Bounds on the spin states of a linear bridge between two t₂g⁴ ions

The cluster has eight orbitals and 12 electrons, with model parameters in eV:
- ions A and B: orbitals xz, yz and xy at ε = −9.4, with xz raised by 1; U = 5, J = 0.8
- ligand L: orbitals x and y at ε = 0; no interaction
Each atom has Σ εᵢnᵢ + U Σ nᵢ↑nᵢ↓, plus Kanamori's (U − 5J/2)nᵢnⱼ − 2J Sᵢ·Sⱼ + J(c†ᵢ↑c†ᵢ↓cⱼ↓cⱼ↑ + h.c.) for each pair of its orbitals. The hopping −t Σσ (c†ᵢσ cⱼσ + h.c.) has t = 0.6 for A(xz)–L(x), A(yz)–L(y), B(xz)–L(x) and B(yz)–L(y).

E(S) is this finite model's lowest energy with total spin S, measured from −34 eV, the rounded minimum without hopping. Which spin is lowest, and how much of the Hilbert space does a proof need?

Bounds are rounded outwards (lower ones down, upper ones up, after a tiny safety margin that can shift even round values). Unless stated otherwise, differences and percentages come from the printed numbers, and those marked ≤ are rounded up.

Write n(s) for an atom with n electrons and spin s. The atomic multiplets used below are
- A and B: 3(1/2) at −17.481, −17 and −15.4; 4(1) at −17; 4(0) at −15.4; 5(1/2) at −12 and −11; 6(0) at −3.4
- L: 0 for any filling

Sort the states of spin S into classes by the multiplet on each atom, merging classes that differ by a symmetry of the bond pattern. If a state's parts have lengths xₖ, then ⟨H⟩ ≥ Σ fₖxₖ² − 2Σ τₖₗxₖxₗ, where fₖ is class k's atomic energy and τₖₗ, for l < k, is the norm of the hopping between two classes. So this comparison matrix's lowest eigenvalue bounds E(S) from below. H also conserves the parity of the electron count in each of {A(xz), L(x), B(xz)}, {A(yz), L(y), B(yz)}, A(xy) and B(xy), so each parity sector can have its own matrix, and E(S) is at least the least of their bounds. Numerically a lowest state lies in (even, even, even, even) for S = 0, 1 and 2. There the matrix has 41 classes for S = 0, 29 classes for S = 1 and five classes for S = 2, of which the table lists the main ones.

class | A L B | f | τ to earlier rows, S = 0 | τ to earlier rows, S = 1 | τ to earlier rows, S = 2 | x² at the bound, S = 0 | true weight
1 | 4(1) 4(0) 4(1) | 0 | – | – | – | 0.951 | 0.951
2 | 4(1) 4(0) 4(0) | 1.6 | no such state | – | no such state | – | –
3 | 5(1/2) 3(1/2) 4(1) | 5 | 0.849 to 1 | 0.849 to 1, 0.600 to 2 | 0.849 to 1 | 0.028 | 0.028
4 | 5(1/2) 4(0) 3(1/2) | 5 | 0.520 to 3 | 0.520 to 3 | no such state | 0.0003 | 0.0003
5 | 5(1/2) 4(0) 3(1/2) | 5.519 | – | – | no such state | 0.0003 | 0.0003
6 | 5(1/2) 3(1/2) 4(1) | 6 | 0.849 to 1, 0.693 to 5 | 0.849 to 1, 0.600 to 2, 0.693 to 5 | 0.849 to 1 | 0.019 | 0.019
7 | 5(1/2) 3(1/2) 4(0) | 6.6 | 0.300 to 4 | 0.600 to 2, 0.300 to 4 | no such state | 0.00002 | <10⁻⁵
8 | 5(1/2) 4(0) 3(1/2) | 6.6 | 0.520 to 3, 0.300 to 7 | 0.520 to 3, 0.300 to 7 | no such state | 0.0002 | 0.0002
9 | 5(1/2) 2(0) 5(1/2) | 10 | 1.04 to 3, 0.600 to 7 | 1.04 to 3, 0.600 to 7 | no such state | 0.0003 | 0.0003
10 | 5(1/2) 2(0) 5(1/2) | 11 | 0.520 to 3, 0.520 to 6, 0.300 to 7 | 0.520 to 3, 0.520 to 6, 0.300 to 7 | no such state | 0.0002 | 0.0002
11 | 5(1/2) 2(1) 5(1/2) | 11 | 0.300 to 3, 0.300 to 6, 0.520 to 7 | 0.600 to 3, 0.600 to 6, 0.520 to 7 | 0.600 to 3, 0.600 to 6 | 0.00009 | 0.00008
12 | 5(1/2) 2(0) 5(1/2) | 12 | 1.04 to 6 | 1.04 to 6 | no such state | 0.0001 | 0.0001
13 | 6(0) 2(0) 4(1) | 13.6 | no such state | 0.600 to 3, 0.600 to 6 | no such state | – | –
14 | 6(0) 2(1) 4(1) | 13.6 | 0.600 to 3, 0.600 to 6 | 0.600 to 3, 0.600 to 6 | 0.600 to 3, 0.600 to 6 | 0.0002 | 0.0002
the rest | … | … | … | … | … | 0.0001 | 0.00006

With their entries unrounded, the whole matrices' lowest eigenvalues are at least −0.26654, −0.29374 and −0.25724. Next, keep all states below a cut in f. Alone they give an upper bound. Keeping their coupling to the rest, whose own block is replaced by floors from its comparison matrix, gives a lower bound. For S = 0 the cuts keep 4, 14, 62, 193 and 293 of 336 states. The last row is a verified diagonalization, and the others took 2.1 s in all.

method | E(0) | E(1) | E(2)
classes by charge alone | ≥ −0.3039 | ≥ −0.3087 | ≥ −0.2968
classes by multiplet | ≥ −0.2852 | ≥ −0.3823 | ≥ −0.2728
classes by multiplet and parity | ≥ −0.2666 | ≥ −0.2938 | ≥ −0.2573
cut at 1 eV | [−0.267, 0.001] | [−0.294, 0.001] | [−0.258, 0.001]
cut at 3 eV | [−0.267, 0.001] | [−0.294, 0.001] | [−0.258, 0.001]
cut at 6 eV | [−0.267, −0.141] | [−0.290, −0.141] | [−0.258, −0.140]
cut at 10 eV | [−0.2663, −0.2562] | [−0.2647, −0.2548] | [−0.2573, −0.2522]
cut at 16 eV | [−0.2663, −0.2661] | [−0.2633, −0.2631] | [−0.2573, −0.2572]
all states | [−0.26629, −0.26628] | [−0.26326, −0.26325] | [−0.25724, −0.25723]

For S = 0 the multiplet bound in the sector shown misses the last row's upper end by 0.00026 eV, or 0.098% of |E(0)|, which measures the gain from hopping. Making the true state's couplings between classes all negative accounts for 46% of the unrounded slack; that part is interference around loops of classes. Finer classes needn't help: for S = 1, splitting the charge classes by multiplet lowers the bound. The ground state is a singlet, and the triplet is 3.02 to 3.04 meV higher. Given its upper bound, the rows down to the cut at 10 eV already exclude the other spins shown. Comparing the bounds by multiplet and parity with each other would wrongly favour S = 1. Successive intervals from S = 0 are in the ratio 1 : 1.99, where a Heisenberg coupling gives 1 : 2 and pure double exchange gives equal ones.

With every hopping scaled, the bound by multiplet and parity and a numerical eigenvector give these brackets.

factor | E(0) | E(1) | E(2) | width/|E(0)|
0.25 | [−0.01651, −0.01650] | [−0.01662, −0.01649] | [−0.01648, −0.01647] | ≤0.07%
0.5 | [−0.06616, −0.06614] | [−0.0679, −0.0659] | [−0.06556, −0.06555] | ≤0.04%
1.5 | [−0.6083, −0.6051] | [−0.740, −0.590] | [−0.56190, −0.56189] | 0.53%
2 | [−1.109, −1.089] | [−1.463, −1.044] | [−0.96238, −0.96237] | 1.8%